Bound states of a waveguide junction with three leads

· · · A · · ↑ ·
· B · C D E F G
H I J K L M · ↓
↓ · N O · · · ·

The lettered columns are 3, 2, 3, 2, 3, 2, 2 and 3 wide, and the rows, from the top, 2, 2, 2 and 3 high. Each arrow continues its row or column to infinity. With hard walls, bound the eigenvalues λₙ of −∇² below the continuum.

Bounds are rounded outwards (lower ones down, upper ones up). Gaps and binding energies come from the printed numbers.

The leads are 2 and 3 wide, so the continuum's edge is π²/9 = 1.096623. Hersch's method gives each shared border its own number p, and adds p∫ψ² over that border to the energy on one side and −p∫ψ² on the other, which changes nothing in total. Each piece then separates into intervals with these Robin coefficients at their ends (∞ at walls), and λ₁ is at least the lowest piece's level. The table gives each interval's two coefficients and its ground state, with rounded constants and coordinates measured within the piece, and adds up the exact levels, each rounded down.

piece | x ends: ground state | y ends: ground state | level ≥
A | (∞, ∞): sin(πx/2) | (−1.38, ∞): sinh(1.37(2−y)) | 2.467 − 1.873 = 0.594
B | (∞, ∞): sin(πx/2) | (−1.38, ∞): sinh(1.37(2−y)) | 2.467 − 1.873 = 0.594
C | (∞, 0.1): sin(0.844x) | (−0.47, 1.38): sinh(0.349(2−y) + 0.26) | 0.712 − 0.122 = 0.590
D | (−0.1, 0.48): sin(0.238(3−x) + 0.46) | (−0.07, ∞): sin(0.738(2−y)) | 0.056 + 0.544 = 0.600
E | (−0.48, 0.92): sinh(0.416(2−x) + 0.49) | (0.16, ∞): sin(0.876(2−y)) | −0.174 + 0.766 = 0.592
F | (−0.92, 0.77): cosh(0.924(2−x) + 1.2) | (∞, 1.37): sin(1.21y) | −0.855 + 1.462 = 0.607
G | (−0.77, ∞): sinh(0.753(3−x)) | (0.71, ∞): sin(1.08(2−y)) | −0.568 + 1.159 = 0.591
H | (∞, −0.77): sinh(0.753x) | (0.71, ∞): sin(1.08(2−y)) | −0.568 + 1.159 = 0.591
I | (0.77, −0.93): cosh(0.934x + 1.2) | (∞, 1.38): sin(1.21y) | −0.873 + 1.465 = 0.592
J | (0.93, −0.26): sinh(0.105x + 0.11) | (−0.01, ∞): sin(0.779(2−y)) | −0.012 + 0.606 = 0.594
K | (0.26, 0.31): cos(0.509x − 0.47) | (0.29, 0.47): cos(0.576y − 0.47) | 0.259 + 0.331 = 0.590
L | (−0.31, 0.39): sinh(0.296(3−x) + 0.99) | (∞, 0.07): sin(0.828y) | −0.088 + 0.684 = 0.596
M | (−0.39, ∞): sin(0.397(2−x)) | (∞, −0.16): sin(0.668y) | 0.157 + 0.445 = 0.602
N | (∞, 0.06): sin(0.559x) | (∞, 0.01): sin(0.530y) | 0.312 + 0.280 = 0.592
O | (−0.06, ∞): sin(0.745(2−x)) | (∞, −0.29): sin(0.205y) | 0.555 + 0.042 = 0.597

The leads at G and H, with p = −0.71, have π²/9 − 0.71² ≥ 0.592 and the lead at F, with p = −1.37, has π²/4 − 1.37² ≥ 0.590. So λ₁ ≥ 0.590.

Cutting off a lead 1.5 widths down with a Robin wall of coefficient κ leaves a tail that costs at least its threshold minus κ². So λₙ is at least the smaller of that and the cut region's n-th level, which finite elements bound by Lehmann–Goerisch. The same functions, with tails that decay at the rate κ, give upper bounds. Binding is the edge minus the upper bound.

n | widest lead's κ | lower | upper | binding/edge | gap/binding
1 | 0.654 | 0.668795 | 0.668809 | 39.0% | 0.0033%
2 | 0.5123 | 0.834063 | 0.834067 | 23.9% | 0.0015%

Neumann cuts at the arrows' tails (Robin ones in narrower leads) leave level 3 at or above 1.262, so exactly two levels lie below the edge. The maps give the trial probabilities in percent (uncertified), with the sign of ψ, or ± where both signs matter.

n = 1, with under 1% in the leads (rounding makes the sum 99%):
 ·  ·  · <1  ·  ·  ·  ·
 · <1  ·  6 11  1 <1 <1
<1 <1 14 20 12  1  ·  ·
 ·  · 22 12  ·  ·  ·  ·

n = 2, with under 1% in the leads:
  ·   ·   ·  <1   ·   ·   ·   ·
  ·  <1   ·  +4 +24  +6  <1  <1
 <1  <1  −9  ±3 +22  +5   ·   ·
  ·   · −20  −7   ·   ·   ·   ·